Where the heavier nuclei go in HeH₄⁵⁺ as a piece of the body-centred cubic lattice

Sites 1–5 are fixed at (0,0,1), (0,0,3), (1,1,0), (1,1,2) and (2,2,3), in units of 2.2/√3. Arrangement I has He on 1; II has He on 2; III has He on 3; IV has He on 4; V has He on 5. The other sites hold protons. An electron in ℝ³ has H = −½Δ − Σ Zᵢ/rᵢ in atomic units, Zᵢ being the 5 charges and rᵢ its distances to them. How do I, II, III, IV and V rank by the ground energy E, and by E + U with the nuclear repulsion U?

Bounds are rounded outwards (lower ones down, upper ones up). Differences and the percentage come from the printed bounds.

First, each one's point group, its repulsion, and the upper bound from an atomic orbital exp(−Zᵢrᵢ) on the best site:
I (Cs): U = 6/2.2 + 3/√(19.36/3) + 1/√(38.72/3) + 2/√(53.24/3) + 2/4.4 is in [5.11587, 5.11588]. Site 1 feels the potential 2/2.2 + 1/2.54 + 1/4.4 ≈ 1.53, and gives E ≤ −3.52.
II (Cs): U = 5/2.2 + 3/√(19.36/3) + 2/√(38.72/3) + 3/√(53.24/3) + 1/4.4 is in [4.94978, 4.94979]. Site 2 feels the potential 1/2.2 + 1/2.54 + 1/3.59 + 1/4.21 ≈ 1.36, and gives E ≤ −3.36.
III (Cs): U = 5/2.2 + 3/√(19.36/3) + 1/√(38.72/3) + 4/√(53.24/3) + 1/4.4 is in [4.90880, 4.90881]. Site 3 feels the potential 1/2.2 + 1/2.54 + 2/4.21 ≈ 1.32, and gives E ≤ −3.32.
IV (Cs): U = 7/2.2 + 3/√(19.36/3) + 1/√(38.72/3) + 2/√(53.24/3) + 1/4.4 is in [5.34314, 5.34315]. Site 4 feels the potential 3/2.2 + 1/2.54 ≈ 1.76, and gives E ≤ −3.75.
V (Cs): U = 5/2.2 + 2/√(19.36/3) + 2/√(38.72/3) + 3/√(53.24/3) + 2/4.4 is in [4.78340, 4.78341]. Site 5 feels the potential 1/2.2 + 1/3.59 + 1/4.21 + 1/4.4 ≈ 1.20, and gives E ≤ −3.19.

By Lieb's monotonicity theorem, E can't fall if none of the 10 distances shrinks. No matching of equal nuclei does that for any two of I, II, III, IV and V.

Write E = −k²/2. Relative to −½Δ + k²/2, each k/rᵢ has the eigenvalue 1/n on the nth shell of Sturmians (hydrogen orbitals with exponent k) about its site. Raising these to 1/(N+1) past shell N can only strengthen the attraction, and dropping them only weaken it, so finite matrices enclose E (Birman–Schwinger). The table has these enclosures, and how many of the 10 pairs they order.
N | I | II | III | IV | V | by E | by E+U | time
2 | [−5.56, −2.25] | [−5.56, −2.17] | [−5.56, −2.16] | [−5.56, −2.31] | [−5.56, −2.10] | 0 | 0 | 0.1 s
4 | [−4.07, −3.01] | [−4.01, −2.80] | [−4.01, −2.75] | [−4.12, −3.23] | [−3.98, −2.59] | 0 | 0 | 0.1 s
6 | [−3.74, −3.30] | [−3.62, −3.13] | [−3.60, −3.05] | [−3.88, −3.61] | [−3.51, −2.91] | 2 | 0 | 0.3 s
8 | [−3.65, −3.44] | [−3.50, −3.26] | [−3.47, −3.21] | [−3.82, −3.69] | [−3.36, −3.06] | 5 | 0 | 1.4 s
11 | [−3.597, −3.509] | [−3.45, −3.34] | [−3.41, −3.29] | [−3.789, −3.732] | [−3.29, −3.15] | 8 | 0 | 8.8 s

N = 11 leaves open II/III, III/V in E, and I/II, I/III, I/IV, I/V, II/III, II/IV, II/V, III/IV, III/V, IV/V in E + U. The ground state is invariant under its point group, and the same shells give a floor ρ under the second invariant level. So an invariant Gaussian trial function with variance σ² has Temple's E ≥ ⟨H⟩ − σ²/(ρ − ⟨H⟩).
I: 410 functions (17 s) give E ≤ ⟨H⟩ ≤ −3.561875 and σ² ≤ 0.000151; with ρ = −2.62, E(I) ≥ −3.561875 − 0.000151/0.941875 ≥ −3.56204.
II: 410 functions (15 s) give E ≤ ⟨H⟩ ≤ −3.400794 and σ² ≤ 0.000136; with ρ = −2.65, E(II) ≥ −3.400794 − 0.000136/0.750794 ≥ −3.40098.
III: 410 functions (14 s) give E ≤ ⟨H⟩ ≤ −3.357772 and σ² ≤ 0.000139; with ρ = −2.66, E(III) ≥ −3.357772 − 0.000139/0.697772 ≥ −3.35798.
IV: 410 functions (16 s) give E ≤ ⟨H⟩ ≤ −3.765988 and σ² ≤ 0.000171; with ρ = −2.52, E(IV) ≥ −3.765988 − 0.000171/1.245988 ≥ −3.76613.
V: 410 functions (15 s) give E ≤ ⟨H⟩ ≤ −3.228916 and σ² ≤ 0.000108; with ρ = −2.65, E(V) ≥ −3.228916 − 0.000108/0.578916 ≥ −3.22911.

With the best bounds above, the differences in E are I − IV in [0.20394, 0.20426], II − I in [0.16089, 0.16125], III − II in [0.04281, 0.04321] and V − III in [0.12866, 0.12907]. So IV < I < II < III < V. The widest enclosure is 0.039% of the least difference between IV and V, 0.536878. The differences in E + U are III − II in [0.00182, 0.00224], I − III in [0.00279, 0.00319], V − I in [0.00028, 0.00067] and IV − V in [0.02251, 0.02288]. So II < III < I < V < IV. I beats V, II beats III, II beats V and III beats V in spite of more repulsion.